Sums of squares for the gap of a qubit chain with a matrix-product ground state

On an infinite chain with the states |0⟩, |1⟩, Ω has amplitudes ⋯A(s₁)A(s₂)⋯, where
A(0) = [[2,1], [−2,1]]
A(1) = [[0,1], [2,0]]
In H = Σhᵢ, each h projects 3 adjacent sites on the kernel of their density matrix in Ω. Bound the bulk gap Δ.

All bounds are rounded outwards (lower ones down, upper ones up). The percentage width comes from the printed bounds, as does the percentage after “at least”, which is rounded down.

The entries of A(s₁)A(s₂)A(s₃) give the 3-site states that occur in Ω:
(1,1): −2|000⟩ + 6|001⟩ + 4|011⟩ − 6|100⟩ + 2|101⟩ + 4|110⟩
(1,2): 5|000⟩ + 2|001⟩ + 4|010⟩ + 2|011⟩ − |100⟩ − 2|101⟩ + 2|110⟩ + 2|111⟩
(2,1): −10|000⟩ − 2|001⟩ + 8|010⟩ − 4|011⟩ + 4|100⟩ + 4|101⟩ − 4|110⟩ + 4|111⟩
(2,2): −7|000⟩ − 6|001⟩ + 2|011⟩ + 6|100⟩ + 4|101⟩ + 2|110⟩
They span 4 of 8 dimensions. Products of length 2 span all 2×2 matrices and 3 sites have exactly 4 zero-energy states. So on any longer stretch those differ only by their end indices, and Ω is the infinite chain's only one. The range of h, split into the parts P that it does not mix, is the orthogonal complement, spanned by these orthogonal vectors (squared norms in brackets):
P₁: φ₁ = |011⟩ − |110⟩ (2); φ₂ = 4|000⟩ − |011⟩ + 8|101⟩ − |110⟩ (82)
P₂: φ₃ = |010⟩ − 2|111⟩ (5); φ₄ = 10|001⟩ − 2|010⟩ + 10|100⟩ − |111⟩ (205)

The transfer map E(X) = ΣA(s)XA(s)ᵀ is [[4,2,2,2], [−4,2,0,1], [−4,0,2,1], [8,−2,−2,1]] on X₁₁,X₁₂,X₂₁,X₂₂. From (x − 2)(x − 6)(x² − x + 12) = 0 its top eigenvalue is λ = 6, with left eigenvector L = [[4,1], [1,2]] and right R = [[2,−1], [−1,4]]. The next in modulus is 3.46e^(±0.45πi), so the correlation length is 1.82.

Upper bound. Superpose, with phases zˣ = e^(ikx), the states in which site x has B in place of A, where B(0) = 4e₁₁ + e₁₂ − 2e₂₁ − 4e₂₂, B(1) = 0 in matrix units eᵢⱼ. A term of H feels only the copies with B under it, and each φ contributes:
φ | N = ⟨φ|BAA + zABA + z²AAB⟩ | tr(N†LNR)/‖φ‖²
φ₁ | (8−8z²)e₁₁ + (2−2z²)e₁₂ + (−4+4z²)e₂₁ + (−8+8z²)e₂₂ | 784 − 784 cos 2k
φ₂ | (42−42z²)e₁₂ + (84−84z²)e₂₁ | 49392/41 − (49392/41) cos 2k
φ₃ | (−4+4z²)e₁₁ + (6−6z²)e₁₂ + (−12+12z²)e₂₁ + (−10+10z²)e₂₂ | 3136/5 − (3136/5) cos 2k
φ₄ | (108−108z²)e₁₁ + (48−48z²)e₁₂ + (−96+96z²)e₂₁ + (60−60z²)e₂₂ | 310464/205 − (310464/205) cos 2k
The sum 169344/41 − (169344/41) cos 2k, over λ³tr(LR) = 3024, is the energy per site: 112/41 at k = π/2. Copies 0,1,2,3 sites apart overlap by 7/3, 7/36, −329/216, −413/1296, and the Fourier sum of all overlaps is the squared norm per site, 112/17. So Δ ≤ 17/41. The single mode Σₓe^(ikx)(Oₓ − ⟨O⟩)Ω with O = |0⟩⟨1| and k = π/2 gives 527/615. Optimizing B on 1, 2, 3, 4, 5, 6 sites (4, 8, 16, 32, 64, 128 parameters, 0.1 s) gives Δ ≤ 0.38306, 0.38306, 0.38306, 0.38306, 0.38306, 0.38306 at k = 7π/16.

A short certificate, checked exactly, is M = (1/2){h₁,h₂} + (1/2){h₂,h₃} + {h₁,h₃} + (12/41)h₁ + (4/123)h₂ + (12/41)h₃ ≥ 0, with h² = h. The anticommutators have total weight 1 at each distance up to 2, as in H², and farther terms commute and have products ≥ 0. So the translates of M add up to at most H² − (47/123)H, and Δ ≥ 47/123.

Lower bounds. Let εₘ be the least nonzero level of m consecutive terms with open ends. Terms more than 2 apart commute, so their products are ≥ 0, and ‖h‖ ≤ 1. Squaring the block and adding its translates, as Knabe did, then gives Δ ≥ (mεₘ − 2²)/(m − 2), which no length below makes positive. More flexibly, a semidefinite program makes Σᵢⱼhᵢhⱼ/(m − |i − j|) − γΣhᵢ/m + Y⊗1 − 1⊗Y ≥ 0 on the block, where Y acts on the excited states of m − 1 terms, within each class of strings that they connect. Over all translates Y cancels and only distant products are missing, so H² ≥ γH and Δ ≥ γ.
m | largest matrix | εₘ ≥ | unknowns in Y | γ | seconds
3 | 16 | 29/41 | 42 | 0.38211 | 0.02
4 | 32 | 0.6000 | 210 | 0.38211 | 0.05
5 | 64 | 0.5804 | 930 | 0.38211 | 0.4
6 | 128 | 0.5145 | 3906 | 0.38211 | 9.9
7 | 256 | 0.5138 | – | not run | 0.09
8 | 512 | 0.4722 | – | not run | 0.4

What mattered at m = 5. Each version of that inequality is limited by a worst block state (uncertified), whose products at distance 0, 1, … add up to about the best γ, in units of its energy. With Y = 0 it has 24, <1, 52, <1, 24% of its energy on successive terms (averaged over degenerate states), whereas Y forces equal shares.
version | % of its energy in the leading parts of h | products by distance | γ
Y = 0 | P₂: 52, P₁: 48 | 1.000, −0.011, −0.684, ≈0, ≈0 | 0.305
no products beyond distance 2 | P₂: 52, P₁: 48 | 1.000, −0.065, −0.553 | 0.38211
full | P₂: 52, P₁: 48 | 1.000, −0.065, −0.553, ≈0, ≈0 | 0.38211
The best trial state puts 48, 52% of its energy in P₁, P₂.

So 47/123 ≤ Δ ≤ 0.38306, a width of 0.25% of the upper bound. The level ε₈ exceeds Δ by at least 23%. A ring of 14 sites has gap 0.386 (uncertified), but these bounds are for the infinite chain.